Quantum Max Cut on a graph with 10 vertices and 21 edges

On 10 qubits, hᵢⱼ = (1 − SWAPᵢⱼ)/2 projects on a singlet. Bound the top eigenvalue λ of Σ hᵢⱼ over the 21 edges 1–2, 1–5, 1–7, 1–8, 2–3, 2–4, 2–5, 3–4, 3–5, 3–6, 4–5, 4–10, 5–6, 5–10, 6–7, 6–9, 7–8, 7–9, 8–9, 8–10, 9–10.

Bounds are rounded outwards (lower ones down, upper ones up). Percentages come from the printed bounds, and the share of λ that the matching achieves is rounded down.

Any state's score bounds λ from below. A maximum cut, {1,3,5,7,9,10} | {2,4,6,8}, misses 1–5, 1–7, 2–4, 3–5, 5–10, 7–9, 9–10, and scores 14/2 as a product state. Singlets on the matching 1–8, 2–3, 4–10, 5–6, 7–9 leave 1/4 on the other edges, and score 5 + 16/4 = 9.

From above, a star of d edges has Σh ≤ (d+1)/2, so the positive parts of 2⟨h⟩ − 1 form a fractional matching. Its dual, yᵢ + yⱼ ≥ 1 with y = 1/2 on every vertex, gives λ ≤ (21 + 5)/2 = 13.

Squares of Hermitian operators are nonnegative, and expand by h² = h and {hᵢⱼ, hᵢₖ} = (hᵢⱼ + hᵢₖ − hⱼₖ)/2. Images are under the 6 symmetries generated by (3 4)(6 10)(7 8) and (1 6)(2 3)(8 9).
  (3 − 2(h₁,₂ + h₁,₅ + h₂,₅))² = 9 − 6(h₁,₂ + h₁,₅ + h₂,₅), weight 1, 3 images
  (3 − 2(h₁,₇ + h₁,₈ + h₇,₈))² = 9 − 6(h₁,₇ + h₁,₈ + h₇,₈), weight 1, 3 images
  (3 − 2(h₂,₃ + h₂,₄ + h₃,₄))² = 9 − 6(h₂,₃ + h₂,₄ + h₃,₄), weight 1
The weighted sum is ≥ 0, with constant 3×9 + 3×9 + 9 = 63. Each coefficient of −h should reach 6:
  1–2, 3–6, 4–10: 6
  1–5, 5–6, 5–10: 6
  1–7, 1–8, 6–7, 6–9, 8–10, 9–10: 6
  2–3, 2–4, 3–4: 6
  2–5, 3–5, 4–5: 6
  7–8, 7–9, 8–9: 6
So λ ≤ 63/6 = 10.5.

Diagonalization certifies 9.87569 ≤ λ ≤ 9.87570. Measured from the lower end, the stars are 32% off and these squares 6.3%. At level k of a hierarchy, a semidefinite program finds the best sum of squares of degree-k polynomials in Paulis or swaps:
  Pauli level 1 (12 moments): λ ≤ 12.9232, 31% off
  swap level 1 (132 moments): λ ≤ 10.3502, 4.8% off
  Pauli level 2 (132 moments, 0.1 s): λ ≤ 10.1535, 2.8% off
  swap level 1 plus products of two edges (667 moments, 1 s): λ ≤ 9.87570, <0.001% off

Uncertified ⟨h⟩ at swap level 1 (in brackets, one of several top eigenstates, symmetrized), for one edge of each symmetry class: 0.65 (0.62) on 1–2, 0.48 (0.45) on 1–5, 0.50 (0.47) on 1–7, 0.49 (0.47) on 2–3, 0.35 (0.33) on 2–5, 0.49 (0.48) on 7–8.

Total spin 5 scores 0. For each lower total spin S, the top eigenvalue, and its bound from swap level 1 with ⟨hS²⟩ = S(S+1)⟨h⟩ imposed:
  S = 4, irrep [9,1], dimension 10 − 1 = 9: x/2 ≈ 3.686, where x² − 9x + 12 = 0; bound 3.690
  S = 3, irrep [8,2], dimension 45 − 10 = 35: 6.212; bound 6.450
  S = 2, irrep [7,3], dimension 120 − 45 = 75: 8.109; bound 8.496
  S = 1, irrep [6,4], dimension 210 − 120 = 90: 9.514; bound 9.818
  S = 0, irrep [5,5], dimension 252 − 210 = 42: 9.876; bound 10.346
Only S = 0 has a bound reaching λ.

By the printed squares alone, the matching achieves 9/10.5 ≥ 85.7% of λ.